Rotating before bounding: an Ising model with transverse fields on some sites on the complete bipartite graph of 2 + 3 sites

Each site has a spin ½ with Pauli matrices X, Y, Z, and a string is a product of these. Enclose the lowest eigenvalue E₀ of
  (a) H = −2Z₁Z₃ − 2Z₁Z₄ − 2Z₁Z₅ − 2Z₂Z₃ − 2Z₂Z₄ − 2Z₂Z₅ − X₂ − 4X₅
  (b) H = −Z₁Z₃ − Z₁Z₄ − Z₁Z₅ − Z₂Z₃ − Z₂Z₄ − Z₂Z₅ − 2X₂ − 2X₅
  (c) H = Z₁Z₃ + Z₁Z₄ + Z₁Z₅ + Z₂Z₃ + Z₂Z₄ + Z₂Z₅ − 4X₁ − 4X₂ − 4X₅

Bounds, including intermediate ones, are rounded outwards (lower ones down, upper ones up). Percentages come from the rounded numbers as printed.

(a) A sum Σ aP of mutually anticommuting strings squares to Σ a², so it is at least −√(Σ a²). Splitting the terms into such groups,
  −X₂ − 2Z₂Z₃ ≥ −√(1 + 4) = −√5
  −4X₅ − 2Z₁Z₅ ≥ −√(16 + 4) = −2√5
  −2Z₁Z₃ − 2Z₁Z₄ − 2Z₂Z₄ − 2Z₂Z₅ ≥ −8 (term by term)
and E₀ ≥ −8 − 3√5 ≥ −14.7083.

A unitary U = exp(iθG/2) keeps the spectrum but changes this bound, so G and θ can be chosen to improve it. A string P that anticommutes with G becomes U†PU = cP + i·sPG, where c = cos θ and s = sin θ. G = Z₁Y₅ with c = 0.96, s = 0.28 sends
  −2Z₁Z₅ → −1.92Z₁Z₅ − 0.56X₅, −2Z₂Z₅ → −1.92Z₂Z₅ − 0.56Z₁Z₂X₅, −4X₅ → −3.84X₅ + 1.12Z₁Z₅
and gives H′ = −2Z₁Z₃ − 2Z₁Z₄ − 0.8Z₁Z₅ − 4.4X₅ − 2Z₂Z₃ − 2Z₂Z₄ − 1.92Z₂Z₅ − 0.56Z₁Z₂X₅ − X₂.

Grouping again,
  −X₂ − 2Z₂Z₃ ≥ −2.237
  −2Z₁Z₃ ≥ −2
  −2Z₁Z₄ ≥ −2
  −2Z₂Z₄ ≥ −2
  −4.4X₅ − 1.92Z₂Z₅ ≥ −4.801
  −0.56Z₁Z₂X₅ − 0.8Z₁Z₅ ≥ −0.977
so E₀ ≥ −14.015.

For an upper bound, use the original H and take these blocks side by side (unnormalized, with Z = 1 on ↑):
  2|↓↑⟩ + 5|↓↓⟩ on sites 1 and 5, with ⟨Z₁⟩ = −1, ⟨X₅⟩ = 20/29, ⟨Z₅⟩ = −21/29, ⟨Z₁Z₅⟩ = 21/29
  |↑↓↓⟩ + 7|↓↓↓⟩ on sites 2, 3 and 4, with ⟨X₂⟩ = 7/25, ⟨Z₂⟩ = −24/25, ⟨Z₃⟩ = ⟨Z₄⟩ = −1, ⟨Z₂Z₃⟩ = ⟨Z₂Z₄⟩ = 24/25
A term's mean is the product of its parts' means in the blocks. This gives ⟨H⟩ = −2·(−1)·(−1) − 2·(−1)·(−1) − 2·(21/29) − 2·(24/25) − 2·(24/25) − 2·(−24/25)·(−21/29) − 7/25 − 4·(20/29) = −1989/145 ≤ −13.7172.

Hence −14.015 ≤ E₀ ≤ −13.7172, a gap of 2.2% of the trial energy's depth below the spectrum's mean (at 0). Numerically (uncertified) E₀ ≈ −13.7526, so the lower bound has 88% of the slack.

(b) Grouping the terms,
  −2X₂ − Z₂Z₃ ≥ −√(4 + 1) = −√5
  −2X₅ − Z₁Z₅ ≥ −√(4 + 1) = −√5
  −Z₁Z₃ − Z₁Z₄ − Z₂Z₄ − Z₂Z₅ ≥ −4 (term by term)
and E₀ ≥ −4 − 2√5 ≥ −8.4722.

G = Z₁Y₅ with c = 0.96, s = 0.28 sends
  −Z₁Z₅ → −0.96Z₁Z₅ − 0.28X₅, −Z₂Z₅ → −0.96Z₂Z₅ − 0.28Z₁Z₂X₅, −2X₅ → −1.92X₅ + 0.56Z₁Z₅
and gives H′ = −Z₁Z₃ − Z₁Z₄ − 0.4Z₁Z₅ − 2.2X₅ − Z₂Z₃ − Z₂Z₄ − 0.96Z₂Z₅ − 0.28Z₁Z₂X₅ − 2X₂.
G = Y₂Z₃ with c = 0.96, s = 0.28 sends
  −Z₂Z₃ → −0.96Z₂Z₃ − 0.28X₂, −Z₂Z₄ → −0.96Z₂Z₄ − 0.28X₂Z₃Z₄, −0.96Z₂Z₅ → −0.9216Z₂Z₅ − 0.2688X₂Z₃Z₅, −0.28Z₁Z₂X₅ → −0.2688Z₁Z₂X₅ − 0.0784Z₁X₂Z₃X₅, −2X₂ → −1.92X₂ + 0.56Z₂Z₃
and gives H″ = −Z₁Z₃ − Z₁Z₄ − 0.4Z₁Z₅ − 2.2X₅ − 0.4Z₂Z₃ − 2.2X₂ − 0.96Z₂Z₄ − 0.28X₂Z₃Z₄ − 0.9216Z₂Z₅ − 0.2688X₂Z₃Z₅ − 0.2688Z₁Z₂X₅ − 0.0784Z₁X₂Z₃X₅.

Grouping again,
  −2.2X₂ − 0.96Z₂Z₄ ≥ −2.401
  −Z₁Z₃ ≥ −1
  −0.4Z₂Z₃ − 0.28X₂Z₃Z₄ ≥ −0.489
  −Z₁Z₄ ≥ −1
  −2.2X₅ − 0.9216Z₂Z₅ − 0.2688X₂Z₃Z₅ ≥ −2.401
  −0.2688Z₁Z₂X₅ − 0.0784Z₁X₂Z₃X₅ − 0.4Z₁Z₅ ≥ −0.489
so E₀ ≥ −7.78.

For an upper bound, use the original H and take these blocks side by side:
  |↓↓⟩ on sites 1 and 3, with ⟨Z₁⟩ = ⟨Z₃⟩ = −1, ⟨Z₁Z₃⟩ = 1
  |↑↓↑⟩ + 2|↑↓↓⟩ + 3|↓↓↑⟩ + 7|↓↓↓⟩ on sites 2, 4 and 5, with ⟨X₂⟩ = 34/63, ⟨Z₂⟩ = −53/63, ⟨Z₄⟩ = −1, ⟨X₅⟩ = 46/63, ⟨Z₅⟩ = −43/63, ⟨Z₂Z₄⟩ = 53/63, ⟨Z₂Z₅⟩ = 37/63
This gives ⟨H⟩ = −1 − (−1)·(−1) − (−1)·(−43/63) − (−53/63)·(−1) − 53/63 − 37/63 − 2·(34/63) − 2·(46/63) = −472/63 ≤ −7.4920.

Hence −7.78 ≤ E₀ ≤ −7.4920, a gap of 3.8% of the trial energy's depth below the spectrum's mean (at 0). Numerically E₀ ≈ −7.5115, so the lower bound has 93% of the slack.

(c) Grouping the terms,
  −4X₁ + Z₁Z₃ ≥ −√(16 + 1) = −√17
  −4X₂ + Z₂Z₃ ≥ −√(16 + 1) = −√17
  −4X₅ + Z₁Z₅ ≥ −√(16 + 1) = −√17
  Z₁Z₄ + Z₂Z₄ + Z₂Z₅ ≥ −3 (term by term)
and E₀ ≥ −3 − 3√17 ≥ −15.3694.

G = Z₁Y₅ with c = 0.96, s = −0.28 sends
  Z₁Z₅ → 0.96Z₁Z₅ − 0.28X₅, Z₂Z₅ → 0.96Z₂Z₅ − 0.28Z₁Z₂X₅, −4X₁ → −3.84X₁ + 1.12Y₁Y₅, −4X₅ → −3.84X₅ − 1.12Z₁Z₅
and gives H′ = Z₁Z₃ + Z₁Z₄ − 0.16Z₁Z₅ − 4.12X₅ + Z₂Z₃ + Z₂Z₄ + 0.96Z₂Z₅ − 0.28Z₁Z₂X₅ − 3.84X₁ + 1.12Y₁Y₅ − 4X₂.
G = Y₁Z₃ with c = 0.96, s = −0.28 sends
  Z₁Z₃ → 0.96Z₁Z₃ − 0.28X₁, Z₁Z₄ → 0.96Z₁Z₄ − 0.28X₁Z₃Z₄, −0.16Z₁Z₅ → −0.1536Z₁Z₅ + 0.0448X₁Z₃Z₅, −0.28Z₁Z₂X₅ → −0.2688Z₁Z₂X₅ + 0.0784X₁Z₂Z₃X₅, −3.84X₁ → −3.6864X₁ − 1.0752Z₁Z₃
and gives H″ = −0.1152Z₁Z₃ − 3.9664X₁ + 0.96Z₁Z₄ − 0.28X₁Z₃Z₄ − 0.1536Z₁Z₅ + 0.0448X₁Z₃Z₅ − 4.12X₅ + Z₂Z₃ + Z₂Z₄ + 0.96Z₂Z₅ − 0.2688Z₁Z₂X₅ + 0.0784X₁Z₂Z₃X₅ + 1.12Y₁Y₅ − 4X₂.

Grouping again,
  −3.9664X₁ + 0.96Z₁Z₄ ≥ −4.081
  −4X₂ + Z₂Z₃ ≥ −4.124
  −0.1152Z₁Z₃ + 0.0784X₁Z₂Z₃X₅ + 0.0448X₁Z₃Z₅ ≥ −0.147
  Z₂Z₄ ≥ −1
  −0.28X₁Z₃Z₄ − 0.2688Z₁Z₂X₅ − 0.1536Z₁Z₅ ≥ −0.418
  −4.12X₅ + 0.96Z₂Z₅ + 1.12Y₁Y₅ ≥ −4.377
so E₀ ≥ −14.147.

For an upper bound, use the original H and take these blocks side by side:
  5|↑↓⟩ + 3|↓↓⟩ on sites 1 and 3, with ⟨X₁⟩ = 15/17, ⟨Z₁⟩ = 8/17, ⟨Z₃⟩ = −1, ⟨Z₁Z₃⟩ = −8/17
  3|↑↓↑⟩ + 4|↑↓↓⟩ + 2|↓↓↑⟩ + 2|↓↓↓⟩ on sites 2, 4 and 5, with ⟨X₂⟩ = 28/33, ⟨Z₂⟩ = 17/33, ⟨Z₄⟩ = −1, ⟨X₅⟩ = 32/33, ⟨Z₅⟩ = ⟨Z₂Z₅⟩ = −7/33, ⟨Z₂Z₄⟩ = −17/33
This gives ⟨H⟩ = −8/17 + (8/17)·(−1) + (8/17)·(−7/33) + (17/33)·(−1) − 17/33 − 7/33 − 4·(15/17) − 4·(28/33) − 4·(32/33) = −2447/187 ≤ −13.0855.

Hence −14.147 ≤ E₀ ≤ −13.0855, a gap of 8.1% of the trial energy's depth below the spectrum's mean (at 0). Numerically E₀ ≈ −13.1379, so the lower bound has 95% of the slack.